The scattering length of the potential r e^(−r) + 4r e^(−3r) in the s wave, bounded by its Born series

In the continuum in three dimensions, H = −∇² + g v(r) (ħ = 1, mass ½), with v(r) = r e^(−r) + 4r e^(−3r). At zero energy and ℓ = 0 the radial function R approaches 1 − a/r. How tightly do N Born terms confine a at g = −0.49 and g = 8, and what changes with v multiplied by e^(−r)?

Bounds are rounded outwards (lower ones down, upper ones up), as is the limit on the eigenvalues x, but coefficients in formulas go to the nearest. Percentages, except shares of μ, come from the printed numbers.

Expand r R = Σ(−g)ⁿfₙ from the free solution f₀ = r. Later orders are bounded and solve −fₙ₊₁″ = v fₙ with fₙ₊₁(0) = 0. Then a = m₀g − m₁g² + m₂g³ − …, with mₙ = fₙ₊₁(∞).

v f₀ = r²e^(−r) + 4r²e^(−3r)
f₁ = 170/27 − (6 + 4r + r²)e^(−r) − (8/27 + 16r/27 + 4r²/9)e^(−3r)
m₀ = 170/27 ≈ 6.296296
v f₁ = 170r e^(−r)/27 − (6r + 4r² + r³)e^(−2r) + 680r e^(−3r)/27 − (656r/27 + 448r²/27 + 40r³/9)e^(−4r) − (32r/27 + 64r²/27 + 16r³/9)e^(−6r)
f₂ = 109973/11664 − (340/27 + 170r/27)e^(−r) + (15/4 + 37r/8 + 7r²/4 + r³/4)e^(−2r) − (1360/729 + 680r/243)e^(−3r) + (541/432 + 413r/144 + 157r²/108 + 5r³/18)e^(−4r) + (20/729 + 74r/729 + 28r²/243 + 4r³/81)e^(−6r)
m₁ = 109973/11664 ≈ 9.428412
m₂ ≈ 15.17513, m₃ ≈ 24.66375, m₄ ≈ 40.14938, m₅ ≈ 65.37610, m₆ ≈ 106.4586

These are moments of a positive measure μ on the eigenvalues x of the Birman–Schwinger kernel K = √v (−∇²)⁻¹ √v, and a = ∫ g dμ/(1 + gx). Here Tr K = 62/27 ≈ 2.2963 and Tr K² = 1787/648 ≈ 2.7577, which exceeds each x², so 0 < x < 1/0.6. For g > −0.6, Jensen's inequality for dμ shows that (170g/27)/(1 + 6469g/4320) is below a for repulsion and above it for attraction. For x dμ it gives a ≤ 170g/27 − (109973g²/11664)/(1 + 1.60951g). For (1 − 0.6x)dμ, whose mean is (m₁ − 0.6m₂)/(m₀ − 0.6m₁) ≈ 0.505801, it gives a ≥ 0.917777g/(1 + 0.505801g) + 5.37852g/(1 + 5g/3). With m₀m₂ − m₁² ≈ 6.6522, m₀m₃ − m₁m₂ ≈ 12.213 and m₁m₃ − m₂² ≈ 2.2553, the two-point Gauss rule sharpens the first formula to (170g/27 + 2.13109g²)/(1 + 1.83592g + 0.339038g²). Decimals are shown rounded, while these formulas, the Born sums and the bounds use unrounded ones. The tables use such rules for N moments, fixing nodes at the ends of the range as needed (Radau, Lobatto), and gaps are relative to a as found by direct integration.

At g = −0.49 the sector has no bound state, since 0.49 < 0.6:
N | Born sum | lower | upper | gap
1 | −3.085 | −16.9 | −3.0 | 98%
2 | −5.349 | −15.5 | −11.5 | 28%
3 | −7.134 | −14.98 | −13.79 | 8.4%
4 | −8.556 | −14.63 | −14.155 | 3.4%
5 | −9.690 | −14.215 | −14.16762 | 0.33%
6 | −10.60 | −14.1705 | −14.1681653 | 0.016%
Direct integration (uncertified) gives −14.1681747, so the four-term sum misses by 40% and the Gauss rule by 0.093%.

At g = 8 the series diverges, its radius being below m₀/m₁ ≈ 0.6678:
N | Born sum | lower | upper | gap
1 | 50.37 | 3.51 | 50.4 | 905%
2 | −553.0 | 3.88 | 8.28 | 85%
3 | 7217 | 4.45 | 6.89 | 47%
4 | −93810 | 4.99 | 6.41 | 27%
5 | 1222000 | 5.01 | 5.270 | 5.0%
6 | −1.592×10⁷ | 5.168 | 5.258 | 1.7%
7 | 2.073×10⁸ | 5.169 | 5.1830 | 0.27%
Direct integration (uncertified) gives 5.1800, so the upper bound has 87% of the slack at N = 4.

With v multiplied by e^(−r):
v f₀ = r²e^(−2r) + 4r²e^(−4r)
f₁ = 15/32 − (3/8 + r/2 + r²/4)e^(−2r) − (3/32 + r/4 + r²/4)e^(−4r)
m₀ = 15/32 = 0.46875
v f₁ = 15r e^(−2r)/32 + (3r/2 − r²/2 − r³/4)e^(−4r) − (51r/32 + 9r²/4 + 5r³/4)e^(−6r) − (3r/8 + r² + r³)e^(−8r)
f₂ = 37753/331776 − (15/128 + 15r/128)e^(−2r) − (15/512 + 23r/512 − 7r²/128 − r³/64)e^(−4r) + (301/10368 + 119r/1152 + 7r²/72 + 5r³/144)e^(−6r) + (15/4096 + 37r/2048 + 7r²/256 + r³/64)e^(−8r)
m₁ = 37753/331776 ≈ 0.1137906
m₂ ≈ 0.02996949, m₃ ≈ 0.007981518
Now Tr K = 3/8 = 0.375 and Tr K² = 2047/27648 ≈ 0.074038, so 0 < x < 1/3.6. For g > −3.6, 0.0922627g/(1 + 0.0998327g) + 0.376487g/(1 + 5g/18) ≤ a ≤ 15g/32 − (37753g²/331776)/(1 + 0.263374g). At g = −0.49 that is −0.261079 ≤ a ≤ −0.2610569, around the integrated −0.261063833, a gap of 0.0085% instead of 8.4%. The Gauss rule (15g/32 + 0.0273132g²)/(1 + 0.301021g + 0.00913906g²) gives a ≤ −0.261063801. Numerically, the largest x is 1/3.747 instead of 1/0.6141, and its share of μ 90% instead of 91%.